Delsarte–Yudin and Cohn–Woo three-point bounds for 22 particles on the sphere S⁵ with the Riesz repulsion 1/r⁶

N = 22 classical particles lie on the unit sphere in ℝ⁶, and r is the chord between two. The energy E sums 1/r⁶ over all 231 pairs, and E₀ is its minimum.

Bounds are rounded outwards (lower ones down, upper ones up). The percentages that pairs and triples leave or close come from the printed bounds.

With t = x·y = 1 − r²/2, a pair has f(t) = 1/(2 − 2t)³. The zonal polynomials of S⁵ are P₁ = t, P₂ = (6t² − 1)/5, P₃ = (8t³ − 3t)/5, P₄ = (80t⁴ − 48t² + 3)/35, … By the addition theorem, each structure factor S_k = 1 + (1/11) Σ_pairs P_k(t) is a sum of squares. For h = Σ c_k P_k,
E = 242 c₀ − 11 h(1) + Σ_pairs (f − h) + 11 Σ_(k≥1) c_k S_k,
so E₀ ≥ 242 c₀ − 11 h(1) if h ≤ f and c₁, c₂, … ≥ 0.

Where should h touch f? The uniform moments are ⟨t^j⟩ = 0, 1/6, 0, 1/16, … If S₁ to S_m vanished, a particle's 21 partners would have Σ t^j = 22⟨t^j⟩ − 1 = −1, 8/3, −1, 3/8, … up to j = m. Rule m, the Gauss or Radau quadrature for these sums, puts w partners at each root t of a polynomial. As f's derivatives are nonnegative, its Hermite interpolant there is an h ≤ f. Each has c_k ≥ 0, and proves E₀ ≥ 11 Σ w f. The last column is the rule's own 1 + Σ w P_(m+1)(t), which no real configuration can make negative. All entries are calculated from the unrounded t and w.
m | polynomial | t (w) | f(t) | lower bound | S_(m+1)
1 | 21t + 1 | −1/21 (21) | 0.1087 | 25.1 | −3.1
2 | (t + 1)(12t − 1) | −1 (2.54), 1/12 (18.46) | 0.01563, 0.1623 | 33.39 | −2.4
3 | 9t² + 3t − 1 | −0.539 (7.15), 0.206 (13.85) | 0.03427, 0.2497 | 40.751 | 0.58
At m = 4 the rule needs w = −1.2 at t = −1. Rule 3 has S₅ = 2.3, S₆ = 1.2, S₇ = 0.12, S₈ = 1.0, S₉ = 1.3, and nothing negative up to k = 16, so by duality those degrees add nothing.

For an explicit h of degree 3, round the nodes to −0.5, −0.5, 0.2, 0.2 (doubled where h is tangent). Calculated unrounded and shown to 5 decimals, f's divided differences are
order 0: 0.03704, 0.03704, 0.24414, 0.24414
order 1: 0.07407, 0.29586, 0.91553
order 2: 0.31684, 0.88524
order 3: 0.81199
h = 0.03704 + 0.07407(t + 0.5) + 0.31684(t + 0.5)² + 0.81199(t + 0.5)²(t − 0.2)
= 0.11268 + 0.43151t + 0.96644t² + 0.81199t³
= 0.27376 + 0.73601 P₁ + 0.80536 P₂ + 0.5075 P₃.
Here f − h = (t + 0.5)²(t − 0.2)² f⁽⁴⁾(ξ)/24 ≥ 0, h(1) = 2.32263 and E₀ ≥ 40.70.

Could real particles follow rule 3? Call its shells A, B. The polynomials ℓ_a = Σ ℓ_ak P_k that are 1 on shell a and 0 on the others are 0.2764 − 1.3416 P₁, 0.7236 + 1.3416 P₁. Sums of their products would be uniform averages, so a pair in shell c, at t, would carry 22 Σ ℓ_ak ℓ_bk P_k(t)/n_k − ℓ_a(1)δ_bc − ℓ_b(1)δ_ac triangles with the other sides a and b, where n_k = 1, 6 counts harmonics. The table uses the unrounded t and ℓ.
ab on c | Gram determinant | count
AA on A | −0.186 | 0.251
AB on A | 0.496 | 5.894
BB on A | 0.578 | 7.96
AA on B | 0.496 | 3.04
AB on B | 0.578 | 4.106
BB on B | 0.89 | 8.749
The count is positive, although a negative determinant forbids the triangle, for AA on A. About one particle, each of its B partners would see others at azimuthal cosines −0.608 (×4.106), 0.171 (×8.749), so (from the unrounded values) their structure factors on S⁴ would start 0, 0, 0.21, 1, 2.27, 0.73.

For three distinct particles x, y, z let u = x·y, v = x·z, p = y·z − uv and q = (1 − u²)(1 − v²). The zonal polynomials of the azimuths about x become Q₀ = 1, Q₁ = p, Q₂ = (5p² − q)/4, Q₃ = (7p³ − 3pq)/4, Q₄ = (21p⁴ − 14p²q + q²)/8, Q₅ = (33p⁵ − 30p³q + 5pq²)/8, … Averaged over triples, M_k[i, j] = 20⟨u^i v^j Q_k⟩ + ⟨u^(i+j) (1 − u²)^k⟩ is positive semidefinite, by the same addition theorem, and the Gram determinant requires q ≥ p². A semidefinite program adds this up to total degree D, and interval arithmetic verifies its bound.
D | moments | nearest shells t (w) with w > 0.06, uncertified | lower bound | seconds
6 | 22 | −0.54 (7.1), 0.21 (13.9) | no gain | 0.1
8 | 40 | −0.54 (7.1), 0.21 (13.9) | no gain | 0.2
10 | 66 | −0.67 (0.5), −0.53 (6.6), −0.11 (0.3), 0.21 (13.6) | 40.897 | 0.6
12 | 101 | −0.65 (0.7), −0.53 (6.2), −0.3 (0.3), −0.01 (0.2), 0.21 (13.6) | 40.908 | 2.6
14 | 146 | −0.58 (3.2), −0.49 (3.9), −0.17 (0.2), 0.21 (13.5), 0.3 (0.1) | 40.921 | 8.1
16 | 203 | …, −0.51 (4.9), −0.32 (0.5), 0.06 (0.1), 0.21 (13.5), 0.3 (0.1) | 40.933 | 24

The best of 1000 numerical descents has, numerically, 3 kinds of site (15 + 6 + 1). Its pairs lie at t = −0.600 (×30), −0.567 (×6), −0.466 (×45), 0.150 (×15), 0.172 (×60), 0.186 (×15), 0.267 (×60), where f = 0.03051, 0.03249, 0.03965, 0.2035, 0.2206, 0.2316, 0.3172 (at the unrounded t). Its verified energy gives 40.933 ≤ E₀ ≤ 41.691. Pairs alone leave 2.3% of the upper bound. Triples close 0% of that at D = 6, 0% at D = 8, 15.5% at D = 10, 16.7% at D = 12, 18.1% at D = 14 and 19.4% at D = 16, leaving 1.8%.

At D = 10 the gain over pairs (uncertified) falls to under 1% without q ≥ p², 84% without M₀, 31% without M₁ and under 1% without M₂. It stays above 95% without any one of M₃, M₄ and M₅. At D = 16, S₁ to S₅ are 0, 0, 0.0084, 0.61, 2.3 in the relaxed optimum (where 0 means under 10⁻⁴) and 0.0011, 0.010, 0.066, 0.59, 2.2 in the trial. On the trial, the certificate's slack comes from penalized triangles (54%), M₂ (15%), M₃ (14%), M₁ (9%), M₀ (8%) and smaller terms (under 1%). No pair's slack can exceed the gap, so interval bounds on it show that a ground state has every r in [0.54, 0.64] or [0.81, 2].